The order of 2 forms of C₃H₅N, by two-sided energy bounds

A. C₃H₅N is the planar all-trans zigzag CH₂–CH–CH–NH, numbered 1 to 4 in that order. Its chain bonds lie in the yz plane at ±30° to +y, with the even atoms towards +z, and all its angles are 120°, with the zigzag continued by the H on N4. It has C1–C2 = 1.34, C2–C3 = 1.46, C3–N4 = 1.27, C–H = 1.09 and N–H = 1.01 Å. Its state is the lowest ¹A′ in Cs, from π₁² π₂².
B. 2-Azabutadiene, C₃H₅N, is the planar all-trans zigzag CH₂–N–CH–CH₂, numbered 1 to 4 in that order. Its chain bonds lie in the yz plane at ±30° to +y, with the even atoms towards +z, and all its angles are 120°. It has C1–N2 = 1.27, N2–C3 = 1.39, C3–C4 = 1.34 and C–H = 1.09 Å. Its state is the lowest ¹A′ in Cs, from π₁² π₂².

At each geometry Ĥ is the Coulomb Hamiltonian of 4 π electrons (26 more are frozen) in 4 orbitals: the highest occupied π orbitals of restricted Hartree–Fock in cc-pVDZ, and the virtual combinations that complete the STO-3G π space by largest overlap. Its rounded integrals define a finite-basis problem, not the continuum one. Bound the energy differences, in mEh, from k Lanczos steps on each Hartree–Fock (HF) determinant. Bounds are rounded outwards. Widths are taken from the printed bounds; other table entries, intermediate steps and diagnostics use unrounded values.

As exceptions, Ritz differences, bounds on differences and percentages based on them come from bounds that are already rounded. The percentage after “at least” is rounded down.

Count each spectrum from its own HF energy (−170.933 Eh for A), so that the first Lanczos element is a₁ = 0. Later diagonal elements are a_k, and off-diagonal ones b_k. β is the second level rounded down, proved by an untimed Cholesky factorization of the whole matrix with its lowest state lifted. Percentages are the largest uncertified weights of excitations.
form | HF energy | states | second level | β | largest part of b₁² | b₁ | a₂ | b₂
A | 0 | 20 | 26% π₁ → π₃ | 303 | 35% π₁ π₂ → π₃ π₄ | 201.54 | 755.96 | 268.79
B | 7.73775 | 20 | 22% π₂² → π₃² | 287 | 33% π₁ π₂ → π₃ π₄ | 202.90 | 760.90 | 281.72

The lowest Ritz value U is an upper bound, and Temple's U − σ²/(β − U) a lower one. Lehmann's, the best from the same moments, is the lowest level after adding the diagonal element that makes β an eigenvalue. Take k = 2. For A, U = 755.96/2 − √(755.96²/4 + 201.54²) ≈ −50.37, with the residual σ = 268.79×50.37/√(201.54² + 50.37²) = 65.17, so Temple gives −50.37 − 65.17²/353.37 ≈ −62.4. Lehmann's extra element is 303 + 268.79²/(755.96 − 303 + 201.54²/303) = 426.1, which gives −60.8. For B, U = 760.90/2 − √(760.90²/4 + 202.90²) ≈ −50.72, with the residual σ = 281.72×50.72/√(202.90² + 50.72²) = 68.32, so Temple gives −50.72 − 68.32²/337.72 ≈ −64.6. Lehmann's extra element is 287 + 281.72²/(760.90 − 287 + 202.90²/287) = 415.6, which gives −62.7.

To enclose the difference between B and A (uncertified, 6.884), start from that of the HF energies, add a bound on the first one's correlation energy, and subtract the opposite bound on the second's. The correlation energies shown use Lehmann's bound:
k | ms | correlation, A | correlation, B | Ritz difference (no bound) | Temple | Lehmann | width/difference
1 | 0.3 | [−134.1, 0] | [−143.5, 0] | 7.7 | [−135.8, 141.9] | [−135.8, 141.9] | 40
2 | 0.5 | [−60.8, −50.3] | [−62.7, −50.7] | 7.3 | [−6.6, 19.5] | [−4.7, 17.9] | 3.3
3 | 0.6 | [−54.76, −53.77] | [−55.8, −54.5] | 7.01 | [5.50, 8.17] | [5.70, 8.00] | 0.33
4 | 0.8 | [−54.36, −54.22] | [−55.22, −55.09] | 6.87 | [6.71, 7.04] | [6.73, 7.01] | 0.041
6 | 1 | [−54.313, −54.308] | [−55.167, −55.162] | 6.88 | [6.875, 6.892] | [6.878, 6.889] | 0.0016

Against the uncertified −54.312 and −55.166, the printed upper bounds at k = 4 are off by 0.092 and 0.076, which cancel to 0.016 in their difference. In the enclosure they add, along with Lehmann's 0.048 and 0.054, to 0.27 before its own rounding. The first row to prove that B lies above A is k = 3. Correlation within this space lowers the difference by at least 10%.

form | largest weights (uncertified) | correlation, k = 6 | above A | kJ/mol | CCSD(T), kJ/mol
A | 93% RHF and 2.5% π₁ π₂ → π₃ π₄ | [−54.313, −54.308] | 0 | 0 | 0
B | 93% RHF and 2.5% π₁ π₂ → π₃ π₄ | [−55.167, −55.162] | [6.878, 6.889] | [18.05, 18.09] | 16.2

The last column, uncertified, correlates the valence electrons in all of cc-pVDZ. It puts B 10% below the middle of its interval, an effect of the small space that the bounds do not cover.